Band bottom of a rhombohedral array of antidots with space group R3̄m

A particle in the infinite continuum has H = −∇²/(4π²) + V. The cell is spanned by two unit vectors 120° apart and a perpendicular one of length 2, with extra translations (2/3, 1/3, 1/3) and (1/3, 2/3, 2/3). With centres in fractional coordinates, V = 0.4 in balls of radius 0.23 centred at (0, 0, 13/60) and (0, 0, 47/60); and V = 0 elsewhere. Bound its least energy E₀.

Bounds are rounded outwards (lower ones down, upper ones up), and each term in a sum's upper bound is rounded up. Percentage widths come from the printed numbers.

The balls fill f = 6×(4π/3)×0.23³/(2×√3/2) ≈ 0.176548 of the cell. So ⟨V⟩ ≈ 0.070619, its variance is σ² ≈ 0.02326, and 0 ≤ E₀ ≤ 0.07062. Wave vectors are listed in the reciprocal basis, so exp(2πi G·r) is periodic for integers G = (h, j, l) with j + l − h divisible by 3, and |G|² = (4/3)[h² + hj + j² + 0.1875l²]. The ground state is periodic, and every wave but the constant has kinetic energy t = |G|² ≥ 19/12. Temple's bound is ⟨V⟩ − σ²/(19/12 − ⟨V⟩) ≥ 0.0552. Capping all those t at 19/12 lowers H to 19/12 + V minus 19/12 times the projector on the constant. So E is a lower bound if 19/12 + V − E is positive, with harmonic mean at least 19/12. At E = 0.05807 that mean is 1/(0.176548/(19/12 + 0.34193) + 0.823452/(19/12 − 0.05807)) ≈ 1.583341.

The Fourier coefficients are V(G) = V f F S, where F = 3(sin x − x cos x)/x³ at x = 2π|G| × radius, and S is the mean of exp(−2πi G·r) over the centres. Let w sum |V(G)|² over a set of equivalent G, so that by Parseval the w total σ². Off the constant, H ≥ t, so by the Schur complement any E below 19/12 with Σ w/(t − E) ≤ ⟨V⟩ − E is a lower bound. Try E = 0.06349, with F and w calculated from unrounded values:

G | count | t | x | F | S | w | w/(t − 0.06349) ≤
(1, 0, 1) | 6 | 19/12 | 1.82 | 0.706 | 0.208 | 0.000645 | 0.000425
(0, 0, 3) | 2 | 2.25 | 2.17 | 0.602 | −0.588 | 0.001251 | 0.000573
(0, 1, 2) | 6 | 7/3 | 2.21 | 0.590 | −0.914 | 0.008701 | 0.003834
(1, 1, 0) | 6 | 4 | 2.89 | 0.379 | 1 | 0.004292 | 0.001091
(1, 0, 4) | 6 | 16/3 | 3.34 | 0.248 | 0.669 | 0.000827 | 0.000157
(0, 2, 1) | 6 | 67/12 | 3.41 | 0.227 | 0.208 | 6.69×10⁻⁵ | 0.000013
(1, 1, 3) | 12 | 6.25 | 3.61 | 0.176 | −0.588 | 0.000640 | 0.000104
(2, 0, 2) | 6 | 19/3 | 3.64 | 0.170 | −0.914 | 0.0007211 | 0.000116

The remaining 0.006116, or 26% of σ², has t ≥ 91/12 and adds at most 0.000814. The total, 0.007127, is under ⟨V⟩ − E ≥ 0.007129, so E₀ ≥ 0.06349, which beats 0.05807.

Now keep all waves below t = Λ, and write [g] for a function's matrix in them. Schur's bound subtracts ([V²] − [V]²)/(Λ − E) from [V]. Capping the kinetic energy at Λ replaces [V] by [1/(Λ + V − E)]⁻¹ − Λ + E, since a positive g is at least [1/g]⁻¹. Either way, E is a lower bound if t plus that matrix has no eigenvalue below E.

waves | Λ | Ritz (upper) | Schur | capped | width/(⟨V⟩ − E₀) | time
1 | 19/12 | 0.071 | 0.055 | 0.058 | 220% | 4 ms
15 | 4 | 0.0662 | 0.0632 | 0.0634 | 47% | 7 ms
51 | 91/12 | 0.06490 | 0.06414 | 0.06416 | 13% | 11 ms
155 | 16 | 0.06481 | 0.06452 | 0.06452 | 4.9% | 42 ms
391 | 30.25 | 0.06474 | 0.06463 | 0.06463 | 1.9% | 0.3 s
999 | 667/12 | 0.064716 | 0.064674 | 0.064674 | 0.71% | 3.7 s

So 0.064674 ≤ E₀ ≤ 0.064716. The table's percentages take ⟨V⟩ − E₀ as 0.005903. From 155 waves on, the width falls about as Λ^−1.6. The Ritz state has kinetic energy 0.0055, and 15% of its weight in the balls, which fill 18%.

Second-order perturbation theory has Σw/t ≈ 0.000407 + 0.000556 + 0.003729 + 0.001073 + 0.000155 + 0.000012 + 0.000102 + 0.000114, plus at most 0.000807. Its energy, in [0.06366, 0.06448], is provably too low.

At other strengths:

V scaled by | ⟨V⟩ | capped, one wave | E₀ from 391 waves
−1 | −0.07062 | −0.08796 | [−0.07755, −0.07742]
0.25 | 0.01765 | 0.01677 | [0.017259, 0.017267]
1 | 0.07062 | 0.05807 | [0.06463, 0.06474]
4 | 0.28248 | 0.14731 | [0.2043, 0.2057]